Nine impenetrable particles of unequal masses

Point particles of masses 2, 2, 3, 6, 4, 6, 6, 4 and 4 keep that order in a hard box of length 1. H = −Σ(1/mᵢ)∂ᵢ², and ψ vanishes at every contact, so this is a billiard in a 9-simplex. Bound its ground energy E, in units of π².

Bounds are rounded outwards (lower ones down, upper ones up). Percentages come from the printed bounds.

Equal masses m are free fermions with E = 285/m, and adding mass lowers E, so 95/2 ≤ E ≤ 285/2.

Let s₀, …, s₉ be the gaps. Their product φ is positive, and its local energy Hφ/φ, whose minimum is a lower bound (Barta), is 1/(s₀s₁) + 1/(s₁s₂) + 2/(3s₂s₃) + 1/(3s₃s₄) + 1/(2s₄s₅) + 1/(3s₅s₆) + 1/(3s₆s₇) + 1/(2s₇s₈) + 1/(2s₈s₉). Apply AM–GM with the weights (8, 6, 6, 4, 5, 4, 4, 5, 6)/48. The resulting monomial is least at s = (8, 14, 12, 10, 9, 9, 8, 9, 11, 6)/96, so π²E ≥ 8×48³/(6⁶·8¹⁶·9²⁷·10¹⁰·11¹¹·12¹⁸·14¹⁴·16⁸·18⁶·20¹⁰·24¹⁸)^(1/48), or E ≥ 48.44.

Dropping the kinetic energy of every (k + 1)-th particle turns it into a wall that may stand anywhere. A block between walls costs e/length², and by Hölder the blocks together cost at least (Σ∛e)³. Unequal blocks are triangles and tetrahedra, certified by finite elements. Their e and all cube roots are rounded down.

k | frozen particles | blocks' masses and e | cost
1 | 1, 3, 5, 7, 9 | (2) 1/2; (6) 1/6; (6) 1/6; (4) 1/4 | (0.793 + 0.550 + 0.550 + 0.629)³ ≥ 16.04
1 | 2, 4, 6, 8 | (2) 1/2; (3) 1/3; (4) 1/4; (6) 1/6; (4) 1/4 | (0.793 + 0.693 + 0.629 + 0.550 + 0.629)³ ≥ 35.74
2 | 1, 4, 7 | (2, 3) 2.062; (4, 6) 1.031; (4, 4) 5/4 | (1.272 + 1.010 + 1.077)³ ≥ 37.89
2 | 2, 5, 8 | (2) 1/2; (3, 6) 1.214; (6, 6) 5/6; (4) 1/4 | (0.793 + 1.066 + 0.941 + 0.629)³ ≥ 40.31
2 | 3, 6, 9 | (2, 2) 5/2; (6, 4) 1.031; (6, 4) 1.031 | (1.357 + 1.010 + 1.010)³ ≥ 38.51
3 | 1, 5, 9 | (2, 3, 6) 4.415; (6, 6, 4) 2.713 | (1.640 + 1.394)³ ≥ 27.92
3 | 2, 6 | (2) 1/2; (3, 6, 4) 3.506; (6, 4, 4) 3.062 | (0.793 + 1.519 + 1.452)³ ≥ 53.32
3 | 3, 7 | (2, 2) 5/2; (6, 4, 6) 2.662; (4, 4) 5/4 | (1.357 + 1.385 + 1.077)³ ≥ 55.69
3 | 4, 8 | (2, 2, 3) 6.125; (4, 6, 6) 2.713; (4) 1/4 | (1.829 + 1.394 + 0.629)³ ≥ 57.15

Each particle moves in k of its k + 1 rows, so E ≥ 16.04 + 35.74 ≥ 51.78, E ≥ (37.89 + 40.31 + 38.51)/2 ≥ 58.35 and E ≥ (27.92 + 53.32 + 55.69 + 57.15)/3 ≥ 64.69. From above, try Πsᵃ, with a power a for each gap.

gap | adjacent Σ1/m | a | Σ(1/m)/(2a − 1) | mean s
s₀ | 1/2 | 3/2 | 1/4 | 4/40.5 = 0.099
s₁ | 1/2 + 1/2 = 1 | 2 | 1/3 | 5/40.5 = 0.123
s₂ | 1/2 + 1/3 = 5/6 | 7/4 | 1/3 | 4.5/40.5 = 0.111
s₃ | 1/3 + 1/6 = 1/2 | 3/2 | 1/4 | 4/40.5 = 0.099
s₄ | 1/6 + 1/4 = 5/12 | 3/2 | 5/24 | 4/40.5 = 0.099
s₅ | 1/4 + 1/6 = 5/12 | 3/2 | 5/24 | 4/40.5 = 0.099
s₆ | 1/6 + 1/6 = 1/3 | 5/4 | 2/9 | 3.5/40.5 = 0.086
s₇ | 1/6 + 1/4 = 5/12 | 3/2 | 5/24 | 4/40.5 = 0.099
s₈ | 1/4 + 1/4 = 1/2 | 3/2 | 1/4 | 4/40.5 = 0.099
s₉ | 1/4 | 5/4 | 1/6 | 3.5/40.5 = 0.086

With Σ(2a + 1) = 40.5 and the fourth column's sum, Dirichlet's integral gives π²E ≤ 39.5×38.5×(175/72)/4. A polynomial factor improves on it:

degree | terms | E ≤ | excess over 64.69 | time
0 | 1 | 93.63 | 45% | 9 ms
1 | 10 | 92.83 | 43% | 7 ms
2 | 55 | 86.27 | 33% | 10 ms
3 | 220 | 84.51 | 31% | 0.1 s

So 64.69 ≤ E ≤ 84.51, where the lower bound is that of k = 3. The last trial state has the mean gaps (0.100, 0.129, 0.120, 0.102, 0.095, 0.095, 0.087, 0.094, 0.099, 0.079).